Enclosing the natural occupation numbers of triplet HSeN

HSeN lies in the yz plane, with z pointing from Se to N and H on the +y side. It has Se–H = 1.49 Å, Se–N = 1.82 Å and ∠HSeN = 95°. Ĥ is the Coulomb Hamiltonian of 12 electrons (30 more are frozen) in 9 orbitals: 12a′² 13a′² 14a′² 15a′² 5a″² 16a′¹ 6a″¹ of Hartree–Fock (ROHF) in cc-pVDZ, and the 2 virtual combinations closest to the STO-3G space. Its rounded integrals define a finite-basis problem, not the continuum one. Energies are in mEh, with totals counted from E(ROHF) = −2454.760 Eh. The spin-averaged Fock levels are 12a′ −1098 (60% on N), 13a′ −838 (53% on Se), 14a′ −543 (49% on Se), 15a′ −470 (54% on Se), 5a″ −407 (93% on Se), 16a′ −190 (97% on N), 6a″ −162 (93% on N), 17a′ 269 (57% on Se) and 18a′ 349 (47% on Se). Percentages are uncertified weights of orbitals on atoms and, below, of vectors in excitations i → a of the ROHF determinant (only the largest are listed).

ψ is the lowest of 1722 ³A″ states (in Cs), and n₁ ≥ … ≥ n₉ are the eigenvalues of its spin-summed one-electron density matrix. Given sharp floors L under its energy and β under the next level, bound them from the energies E and occupations of trial states φ: Ritz vectors in the Hartree–Fock determinant's Krylov spaces. Bounds are rounded outwards. Widths are taken from the printed bounds; other table entries, intermediate steps and diagnostics use unrounded values.

As an exception, sums of occupations come from their rounded bounds. The margin (±) from Weyl's inequality is rounded up.

The second ³A″ level (74% 15a′ → 16a′), rounded down, is β = 84. A verified Cholesky factorization of Ĥ − β plus a rank-one term proves that only ψ lies below it (this step needs the whole matrix, and is not timed below). A converged Temple bound gives L ≈ −56.44343. By Eckart, the angle between φ and ψ has sin²θ ≤ (E − L)/(β − L). Half of any orbital's occupation is a probability, sin²α, and no measurement separates two states by more than their angle, so α moves by at most θ. By min–max this holds for each n_k.

Krylov 4 lies 1.7980 above L, so θ ≤ arcsin √(1.7980/140.443) ≈ 0.1134. Its n₈ = 0.0509 has α = 0.1603, so ψ's lies between 2 sin²(0.1603 − θ) and 2 sin²(0.1603 + θ), in [0.004, 0.147]. Its n₅ = 1.9546 has α = 1.4195, so ψ's lies between 2 sin²(1.4195 − θ) and 2 sin²(1.4195 + θ), in [1.863, 1.998]. Weyl's inequality with the trace distance gives only n₈ = 0.0509 ± 0.227, which does not even prove it positive. The last column divides by the uncertified true n₈ = 0.0540.
φ | dimension | ms to find φ | E − L | θ ≤ | true θ (uncertified) | n₅ of φ | of ψ | n₈ of φ | of ψ | width/n₈
ROHF | 1 | <0.1 | 56.4 | 0.687 | 0.26 | 2 | [1.196, 2] | 0 | [0, 0.804] | 15
Krylov 2 | 2 | 4 | 8.97 | 0.256 | 0.14 | 1.9699 | [1.727, 2] | 0.0372 | [0, 0.293] | 5.4
Krylov 4 | 4 | 6 | 1.80 | 0.114 | 0.080 | 1.9546 | [1.863, 1.998] | 0.0509 | [0.004, 0.147] | 2.6
Krylov 6 | 6 | 8 | 0.403 | 0.0536 | 0.035 | 1.9511 | [1.912, 1.979] | 0.0548 | [0.025, 0.096] | 1.3
Krylov 8 | 8 | 10 | 0.0899 | 0.0254 | 0.016 | 1.9509 | [1.934, 1.966] | 0.0545 | [0.039, 0.073] | 0.63
Krylov 12 | 12 | 14 | 0.00277 | 0.00444 | 0.0024 | 1.9515 | [1.9487, 1.9543] | 0.0541 | [0.0512, 0.0570] | 0.11
Krylov 16 | 16 | 18 | 8.66×10⁻⁵ | 0.000786 | 0.00050 | 1.9516 | [1.95116, 1.95213] | 0.0540 | [0.0534, 0.0545] | 0.020

With Krylov 16's θ ≤ 0.000786:
occupation | φ's natural orbital | in φ | α | in ψ
n₁ | 79% 12a′ | 1.99710 | 1.53268 | [1.99697, 1.99722]
n₂ | 81% 13a′ | 1.99525 | 1.52205 | [1.99509, 1.99541]
n₃ | 99% 5a″ | 1.98675 | 1.48932 | [1.98649, 1.98701]
n₄ | 67% 14a′ | 1.96871 | 1.44539 | [1.96832, 1.96911]
n₅ | 63% 15a′ | 1.95164 | 1.41467 | [1.95116, 1.95213]
n₆ | 99% 6a″ | 1.01224 | 0.79152 | [1.0106, 1.0139]
n₇ | 100% 16a′ | 1.00157 | 0.78618 | [0.9999, 1.0032]
n₈ | 74% 17a′ | 0.05398 | 0.16503 | [0.0534, 0.0545]
n₉ | 74% 18a′ | 0.03276 | 0.12834 | [0.03236, 0.03317]

The weak occupations, from n₈ on, add up to [0.0857, 0.0877], while 12 less the others gives [0.0820, 0.0915]. Between 0.02 and 1.98, a common rule for choosing active orbitals, lie n₄ to n₉, and provably no others. Lowering L by 0.1 would widen n₈ to [0.038, 0.073], by 1 to [0.013, 0.122] and by 10 to [0, 0.342].

Varying ∠HSeN, with new orbitals, Krylov 16 gives:
∠HSeN | E − L | β − L | θ ≤ | n₅ of φ | of ψ | n₈ of φ | of ψ
90° | 8.07×10⁻⁵ | 143 | 0.000751 | 1.9510 (15a′) | [1.95053, 1.95147] | 0.0550 (17a′) | [0.05451, 0.05550]
95° | 8.66×10⁻⁵ | 140 | 0.000786 | 1.9516 (15a′) | [1.95116, 1.95213] | 0.0540 (17a′) | [0.0534, 0.0545]
120° | 0.000382 | 135 | 0.00169 | 1.9477 (15a′) | [1.9466, 1.9488] | 0.0603 (17a′) | [0.0591, 0.0615]
140° | 0.00121 | 139 | 0.00295 | 1.9335 (15a′) | [1.9314, 1.9357] | 0.0810 (17a′) | [0.0787, 0.0834]
160° | 0.00784 | 115 | 0.00827 | 1.9077 (15a′) | [1.900, 1.915] | 0.1143 (17a′) | [0.106, 0.123]

So n₈ is lower at 95° than at any other value shown.